An off-centre donor in a flat parabolic wire and a perpendicular magnetic field

The confinement has ω_x = 1, and B = 2 lies along z. In effective atomic units and without spin, H = ½(p + A)² + ½(x − 2)² − 1/r, with A = (0, 2x). Enclose E, the lowest level, in the 2D continuum.

Bounds, including intermediate ones, are rounded outwards (lower ones down, upper ones up). Gaps and percentages come from the printed numbers.

Expanded, H = H₀ − 1/r with H₀ = ½p² + 2.5x² − 2x + 2x p_y + 2. Its normal modes have Ω⁴ − 5Ω² = 0, or Ω = 0 and 2.236. So its spectrum starts at E₀ ≈ 1.118.

By the diamagnetic inequality, 0.49(p + A)² − 1/r ≥ −2/0.98. The rest of H is at least 0.073, so E ≥ −1.968. Giving 0.07p² to the attraction puts its level n = 1/2 at −2/0.14. Then H₀ − 0.07p² has Ω⁴ − 4.3Ω² = 0, or Ω = 0 and 2.074; and a classical minimum of −56/15, so it's at least −2.697. Together, E ≥ −16.983. From above, the trial function e^(−λr) with n, m = 1/2, 0 has ⟨H⟩ = 0.5λ² − 2λ + 2 + 1.875/λ², and λ = 2.3 gives E ≤ 0.400.

To prove E ≥ ε, show that H − ε has no negative eigenvalue. For a share t of the kinetic energy, write H − ε = [t(p² + λ²)/2 − 1/r] + W. The bracket is diagonal in the Sturmians, which are Coulomb functions with the common exponent λ and ⟨1/r⟩ = 1. Its entries are tλn − 1, with n = radial nodes + |m| + ½, so only the first few are negative. If W ≥ 0, then W ≥ WP(PWP)⁻¹PW for any projector P (Aronszajn), and with P on a few Sturmians that leaves a finite matrix. For one function φ, with w = ⟨s, Wφ⟩ on each Sturmian s, the determinant changes sign, so that one negative eigenvalue is lifted, if ⟨φ, Wφ⟩ + Σw²/(tλn − 1) < 0. Sturmians left out of a table have w = 0.

Take t = 0.13, λ = 7 and ε = −5.2. Then H₀ − 0.065p² has Ω⁴ − 4.35Ω² = 0, or Ω = 0 and 2.0857; and a classical minimum of −104/35, so it's at least −1.9286. That is at least ε + tλ²/2 = −2.015, so W ≥ 0. For the single Sturmian φ with n, m = 1/2, 0,
  Wφ = [3.045/r − 17.3 + 2.5x² − 2x + 2x p_y]φ.
The table has each operator's element between s and φ at λ = 1. By scaling, w is their sum with the weights −17.3/7 ≈ −2.4714, 2.5/7³ ≈ 0.0072886, −2/7² ≈ −0.040816 and 2/7 ≈ 0.28571, plus 3.045 for s = φ.
s (n, m) | overlap | x² | x | x p_y | w | tλn − 1 | w²/(tλn − 1)
1/2, 0 | 1/2 | 3/8 | 0 | 0 | 1.812 | −0.545 | −6.024
3/2, 0 | −1/2 | −9/8 | 0 | 0 | 1.228 | 0.365 | 4.131
3/2, 1 | 0 | 0 | 3√2/8 | 0 | −0.02165 | 0.365 | 0.0013
3/2, −1 | 0 | 0 | 3√2/8 | 0 | −0.02165 | 0.365 | 0.0013
5/2, 0 | 0 | 9/8 | 0 | 0 | 0.008200 | 1.275 | 5.3e-5
5/2, 1 | 0 | 0 | −√6/8 | 0 | 0.01250 | 1.275 | 1.2e-4
5/2, −1 | 0 | 0 | −√6/8 | 0 | 0.01250 | 1.275 | 1.2e-4
5/2, 2 | 0 | 5√6/16 | 0 | √6/8 | 0.09306 | 1.275 | 0.0068
5/2, −2 | 0 | 5√6/16 | 0 | −√6/8 | −0.08190 | 1.275 | 0.0053
7/2, 0 | 0 | −3/8 | 0 | 0 | −0.002733 | 2.185 | 3.4e-6
7/2, 2 | 0 | −√30/16 | 0 | 0 | −0.002495 | 2.185 | 2.8e-6
7/2, −2 | 0 | −√30/16 | 0 | 0 | −0.002495 | 2.185 | 2.8e-6
The last column and ⟨φ, Wφ⟩ = 1.812 add up to −0.066 < 0. That lifts the bracket's only negative entry, so E ≥ −5.2.

A mixture φ = Σ c·s does better, at t = 0.067, λ = 10 and ε = −3.5. Then H₀ − 0.0335p² has Ω⁴ − 4.665Ω² = 0, or Ω = 0 and 2.15986; and a classical minimum of −536/665, so it's at least 0.27391. That covers ε + tλ²/2 = −0.15. With ⟨X⟩ for ⟨s, Xφ⟩ at λ = 10,
  w = ⟨s, Wφ⟩ = 9.33·n·c − 44.5⟨1⟩ + 2.5⟨x²⟩ − 2⟨x⟩ + 2⟨x p_y⟩.
s (n, m) | c | ⟨1⟩ | ⟨x²⟩ | ⟨x⟩ | ⟨x p_y⟩ | w | tλn − 1 | w²/(tλn − 1)
1/2, 0 | 10 | 0.6500 | 0.007125 | 0 | 0 | 17.74 | −0.665 | −473.2
3/2, 0 | −3 | −0.9500 | −0.02588 | 0 | 0 | 0.2253 | 0.005 | 10.15
3/2, 1 | 0 | 0 | 0 | 0.1008 | 0 | −0.2016 | 0.005 | 8.129
3/2, −1 | 0 | 0 | 0 | 0.1008 | 0 | −0.2016 | 0.005 | 8.129
5/2, 0 | 0 | 0.3000 | 0.03488 | 0 | 0 | −13.26 | 0.675 | 260.5
5/2, 1 | 0 | 0 | 0 | −0.09492 | 0 | 0.1898 | 0.675 | 0.053
5/2, −1 | 0 | 0 | 0 | −0.09492 | 0 | 0.1898 | 0.675 | 0.053
5/2, 2 | 0 | 0 | 0.01914 | 0 | 0.4899 | 1.028 | 0.675 | 1.6
5/2, −2 | 0 | 0 | 0.01914 | 0 | −0.4899 | −0.9320 | 0.675 | 1.3
7/2, 0 | 0 | 0 | −0.020625 | 0 | 0 | −0.05156 | 1.345 | 0.0020
7/2, 1 | 0 | 0 | 0 | 0.02598 | 0 | −0.05196 | 1.345 | 0.0020
7/2, −1 | 0 | 0 | 0 | 0.02598 | 0 | −0.05196 | 1.345 | 0.0020
7/2, 2 | 0 | 0 | −0.01472 | 0 | −0.2054 | −0.4476 | 1.345 | 0.15
7/2, −2 | 0 | 0 | −0.01472 | 0 | 0.2054 | 0.3740 | 1.345 | 0.10
9/2, 0 | 0 | 0 | 0.004500 | 0 | 0 | 0.01125 | 2.015 | 6.3e-5
9/2, 2 | 0 | 0 | 0.0035576 | 0 | 0 | 0.008894 | 2.015 | 3.9e-5
9/2, −2 | 0 | 0 | 0.0035576 | 0 | 0 | 0.008894 | 2.015 | 3.9e-5
Here Σ cw = 176.7 and the last column sums to −183.0. Their total is negative, so E ≥ −3.5.

Now P takes all Sturmians with n ≤ N. The upper bound is Rayleigh–Ritz's in the same shells, with its own λ, and both are checked in interval arithmetic.
N | functions | λ | t | lower | upper | gap/binding | seconds, given λ
1/2 | 1 | 7 | 0.13 | −5.2 | 0.40 | 5.2 | 0.01
3/2 | 4 | 4.5 | 0.11 | −2.1 | 0.27 | 2.2 | 0.01
5/2 | 9 | 4.5 | 0.082 | −0.90 | 0.11 | 0.93 | 0.01
9/2 | 25 | 4.5 | 0.06 | −0.22 | 0.051 | 0.25 | 0.02
13/2 | 49 | 4.5 | 0.053 | −0.033 | 0.0372 | 0.065 | 0.02
19/2 | 100 | 4.5 | 0.051 | 0.0223 | 0.03183 | 0.0088 | 0.03
27/2 | 196 | 5 | 0.046 | 0.03019 | 0.030913 | 6.7e-4 | 0.08
39/2 | 400 | 6 | 0.038 | 0.030833 | 0.0308463 | 1.2e-5 | 0.3
51/2 | 676 | 6 | 0.038 | 0.03084519 | 0.03084538 | 1.7e-7 | 1
With E₀ ≈ 1.118033989, the binding energy obeys 1.08718860 ≤ E₀ − E ≤ 1.08718880, and relative gaps use its lower end. The earlier lower bounds fall short of the best upper one by 184% (diamagnetic inequality), 1560% (shared kinetic energy), 481% (one-function projection) and 325% (mixture).

Perturbation theory from −2 adds 79/32 at first order, and −0.2426 (|m| = 0), −21/64 (|m| = 1) and −0.3172 (|m| = 2) at second order. Its total, −0.419, is below the best lower bound by 41% of the binding energy.

Keeping only the lowest angular momenta, at N = 27/2 and the same λ, with t searched afresh:
max abs(m) | its weight in ψ at N = 51/2 (uncertified) | lower | upper
0 | 0.8461 | −3.9 | 0.37
1 | 0.0740 | −1.6 | 0.24
2 | 0.0526 | −0.47 | 0.079
3 | 0.0145 | −0.25 | 0.056
4 | 0.0075 | −0.043 | 0.0399

The best Ritz function's moments (uncertified), with the first trial's in brackets, are ⟨1/r⟩ ≈ 3.73 (4.60), ⟨x²⟩ ≈ 0.300 (0.142), ⟨y²⟩ ≈ 0.175 (0.142), ⟨x⟩ ≈ 0.264 (0) and ⟨L_z⟩ ≈ −0.212 (0).

Varying the offset, which leaves E₀ the same:
offset | binding at least | at most
0.2 | 2.8662 | 2.8664
1.2 | 2.2278 | 2.2279
2 | 1.0871 | 1.0872

The lowest level of H + gx is concave in g, and its slope is the mean ⟨x⟩. So the chords between lower bounds at ±g and E ≤ 0.03084538 enclose that mean.
g | lower at g | lower at −g | mean ≥ | ≤
0.6 | 0.14527812 | −0.65630000 | 0.19 | 1.15
0.06 | 0.04607418 | 0.01430900 | 0.253 | 0.276
0.006 | 0.03242309 | 0.02925428 | 0.2629 | 0.2652